Pair creation of bosons on a graph of six sites and seven bonds

The a are boson annihilation operators. Enclose the lowest eigenvalue E₀ of
  (a) H = 9a₁†a₁ + 9a₂†a₂ + 14a₃†a₃ + 14a₄†a₄ + 9a₅†a₅ + 9a₆†a₆ − (2a₁a₂ − 2a₂a₃ − 2a₂a₄ + 2a₂a₅ − 2a₃a₅ − 2a₄a₅ + 2a₅a₆ + h.c.)
  (b) H = 8a₁†a₁ + 11a₂†a₂ + 11a₃†a₃ + 11a₄†a₄ + 8a₅†a₅ + 11a₆†a₆ − (2a₁a₂ + 2a₂a₃ + 2a₂a₄ − 2a₂a₅ + 2a₃a₅ + 2a₄a₅ − 2a₅a₆ + h.c.)
  (c) H = 8a₁†a₁ + 11a₂†a₂ + 9a₃†a₃ + 9a₄†a₄ + 11a₅†a₅ + 8a₆†a₆ + (2a₁a₂ + 2a₂a₃ + 2a₂a₄ + a₂a₅ + 2a₃a₅ + 2a₄a₅ + 2a₅a₆ + h.c.)

Bounds are rounded outwards (lower ones down, upper ones up). Percentages come from the rounded numbers as printed.

(a) Write |A|² for A†A, and share each pair term between the squares of its two sites:
  |8a₁ − a₂†|² = 1 + 64a₁†a₁ + a₂†a₂ − (8a₁a₂ + h.c.)
  |−a₁† + 8a₂ + a₃† + a₄† − a₅†|² = 4 + a₁†a₁ + 64a₂†a₂ + a₃†a₃ + a₄†a₄ + a₅†a₅ − (8a₁a₂ + a₃†a₁ + a₄†a₁ − a₅†a₁ − 8a₂a₃ − 8a₂a₄ + 8a₂a₅ − a₄†a₃ + a₅†a₃ + a₅†a₄ + h.c.)
  |a₂† + 13a₃ + a₅†|² = 2 + a₂†a₂ + 169a₃†a₃ + a₅†a₅ + (13a₂a₃ + a₅†a₂ + 13a₃a₅ + h.c.)
  |a₂† + 13a₄ + a₅†|² = 2 + a₂†a₂ + 169a₄†a₄ + a₅†a₅ + (13a₂a₄ + a₅†a₂ + 13a₄a₅ + h.c.)
  |−a₂† + a₃† + a₄† + 8a₅ − a₆†|² = 4 + a₂†a₂ + a₃†a₃ + a₄†a₄ + 64a₅†a₅ + a₆†a₆ − (a₃†a₂ + a₄†a₂ + 8a₂a₅ − a₆†a₂ − a₄†a₃ − 8a₃a₅ + a₆†a₃ − 8a₄a₅ + a₆†a₄ + 8a₅a₆ + h.c.)
  |−a₅† + 8a₆|² = 1 + a₅†a₅ + 64a₆†a₆ − (8a₅a₆ + h.c.)
Subtracting these from H with weights 1/8, 1/8, 1/13, 1/13, 1/8, 1/8 leaves R, where
  104R = −162 + 91a₁†a₁ + 62a₂†a₂ + 78a₃†a₃ + 78a₄†a₄ + 62a₅†a₅ + 91a₆†a₆ + (13a₃†a₁ + 13a₄†a₁ − 13a₅†a₁ + 13a₃†a₂ + 13a₄†a₂ − 16a₅†a₂ − 13a₆†a₂ − 26a₄†a₃ + 13a₅†a₃ + 13a₆†a₃ + 13a₅†a₄ + 13a₆†a₄ + h.c.).
Its quadratic part is diagonally dominant, hence nonnegative, so E₀ ≥ −81/52 ≥ −1.5577.

For an upper bound, take (11 + a₁†a₂† − a₂†a₃† − a₂†a₄† + a₂†a₅† − a₃†a₅† − a₄†a₅† + a₅†a₆†)|0⟩. With amplitudes v₀ and vᵢⱼ, pair couplings g and frequencies ω, the energy is 2v₀Σ gᵢⱼvᵢⱼ + Σ (ωᵢ + ωⱼ)vᵢⱼ² over the squared norm. So ⟨H⟩ = [22·(−14) + 18 + 23 + 23 + 18 + 23 + 23 + 18]/128 = −81/64 ≤ −1.2656.

Hence −1.5577 ≤ E₀ ≤ −1.2656, a gap of 23% of the trial energy's depth below the vacuum (at 0). Numerically (uncertified) E₀ ≈ −1.4440, so the upper bound has 61% of the slack.

(b) Take
  |7a₁ − a₂†|² = 1 + 49a₁†a₁ + a₂†a₂ − (7a₁a₂ + h.c.)
  |−a₁† + 10a₂ − a₃† − a₄† + a₅†|² = 4 + a₁†a₁ + 100a₂†a₂ + a₃†a₃ + a₄†a₄ + a₅†a₅ − (10a₁a₂ − a₃†a₁ − a₄†a₁ + a₅†a₁ + 10a₂a₃ + 10a₂a₄ − 10a₂a₅ − a₄†a₃ + a₅†a₃ + a₅†a₄ + h.c.)
  |−a₂† + 10a₃ − a₅†|² = 2 + a₂†a₂ + 100a₃†a₃ + a₅†a₅ − (10a₂a₃ − a₅†a₂ + 10a₃a₅ + h.c.)
  |−a₂† + 10a₄ − a₅†|² = 2 + a₂†a₂ + 100a₄†a₄ + a₅†a₅ − (10a₂a₄ − a₅†a₂ + 10a₄a₅ + h.c.)
  |a₂† − a₃† − a₄† + 7a₅ + a₆†|² = 4 + a₂†a₂ + a₃†a₃ + a₄†a₄ + 49a₅†a₅ + a₆†a₆ − (a₃†a₂ + a₄†a₂ − 7a₂a₅ − a₆†a₂ − a₄†a₃ + 7a₃a₅ + a₆†a₃ + 7a₄a₅ + a₆†a₄ − 7a₅a₆ + h.c.)
  |a₅† + 10a₆|² = 1 + a₅†a₅ + 100a₆†a₆ + (10a₅a₆ + h.c.)
Subtracting these from H with weights 1/7, 1/10, 1/10, 1/10, 1/7, 1/10 leaves R, where
  70R = −113 + 63a₁†a₁ + 36a₂†a₂ + 53a₃†a₃ + 53a₄†a₄ + 42a₅†a₅ + 60a₆†a₆ − (7a₃†a₁ + 7a₄†a₁ − 7a₅†a₁ − 10a₃†a₂ − 10a₄†a₂ + 14a₅†a₂ + 10a₆†a₂ + 17a₄†a₃ − 7a₅†a₃ − 10a₆†a₃ − 7a₅†a₄ − 10a₆†a₄ + h.c.).
The quadratic part of 70R is (5/3)|−a₂ + a₃ + a₄ + 6a₆|² + (7/9)|9a₁ − a₃ − a₄ + a₅|² + (35/117)|3a₂ + 13a₃ − 5a₄ + 2a₅|² + (35/52)|3a₂ + 8a₄ + 2a₅|² + (7/192)|−17a₂ + 32a₅|² + (963/64)|a₂|², so E₀ ≥ −113/70 ≥ −1.6143.

For an upper bound, take (10 + a₁†a₂† + a₂†a₃† + a₂†a₄† − a₂†a₅† + a₃†a₅† + a₄†a₅† − a₅†a₆†)|0⟩. So ⟨H⟩ = [20·(−14) + 19 + 22 + 22 + 19 + 19 + 19 + 19]/107 = −141/107 ≤ −1.3177.

Hence −1.6143 ≤ E₀ ≤ −1.3177, a gap of 23% of the trial energy's depth below the vacuum (at 0). Numerically E₀ ≈ −1.5103, so the upper bound has 65% of the slack.

(c) Take
  |7a₁ + a₂†|² = 1 + 49a₁†a₁ + a₂†a₂ + (7a₁a₂ + h.c.)
  |2a₁† + 20a₂ + 2a₃† + 2a₄† + a₅†|² = 13 + 4a₁†a₁ + 400a₂†a₂ + 4a₃†a₃ + 4a₄†a₄ + a₅†a₅ + (40a₁a₂ + 4a₃†a₁ + 4a₄†a₁ + 2a₅†a₁ + 40a₂a₃ + 40a₂a₄ + 20a₂a₅ + 4a₄†a₃ + 2a₅†a₃ + 2a₅†a₄ + h.c.)
  |a₂† + 8a₃ + a₅†|² = 2 + a₂†a₂ + 64a₃†a₃ + a₅†a₅ + (8a₂a₃ + a₅†a₂ + 8a₃a₅ + h.c.)
  |a₂† + 8a₄ + a₅†|² = 2 + a₂†a₂ + 64a₄†a₄ + a₅†a₅ + (8a₂a₄ + a₅†a₂ + 8a₄a₅ + h.c.)
  |a₂† + 2a₃† + 2a₄† + 20a₅ + 2a₆†|² = 13 + a₂†a₂ + 4a₃†a₃ + 4a₄†a₄ + 400a₅†a₅ + 4a₆†a₆ + (2a₃†a₂ + 2a₄†a₂ + 20a₂a₅ + 2a₆†a₂ + 4a₄†a₃ + 40a₃a₅ + 4a₆†a₃ + 40a₄a₅ + 4a₆†a₄ + 40a₅a₆ + h.c.)
  |a₅† + 7a₆|² = 1 + a₅†a₅ + 49a₆†a₆ + (7a₅a₆ + h.c.)
Subtracting these from H with weights 1/7, 1/40, 1/8, 1/8, 1/40, 1/7 leaves R, where
  280R = −402 + 252a₁†a₁ + 163a₂†a₂ + 224a₃†a₃ + 224a₄†a₄ + 163a₅†a₅ + 252a₆†a₆ − (28a₃†a₁ + 28a₄†a₁ + 14a₅†a₁ + 14a₃†a₂ + 14a₄†a₂ + 70a₅†a₂ + 14a₆†a₂ + 56a₄†a₃ + 14a₅†a₃ + 28a₆†a₃ + 14a₅†a₄ + 28a₆†a₄ + h.c.).
Its quadratic part is diagonally dominant, hence nonnegative, so E₀ ≥ −201/140 ≥ −1.4358.

For an upper bound, take (10 − a₁†a₂† − a₂†a₃† − a₂†a₄† − a₃†a₅† − a₄†a₅† − a₅†a₆†)|0⟩. So ⟨H⟩ = [20·(−12) + 19 + 20 + 20 + 20 + 20 + 19]/106 = −61/53 ≤ −1.1509.

Hence −1.4358 ≤ E₀ ≤ −1.1509, a gap of 25% of the trial energy's depth below the vacuum (at 0). Numerically E₀ ≈ −1.3334, so the upper bound has 64% of the slack.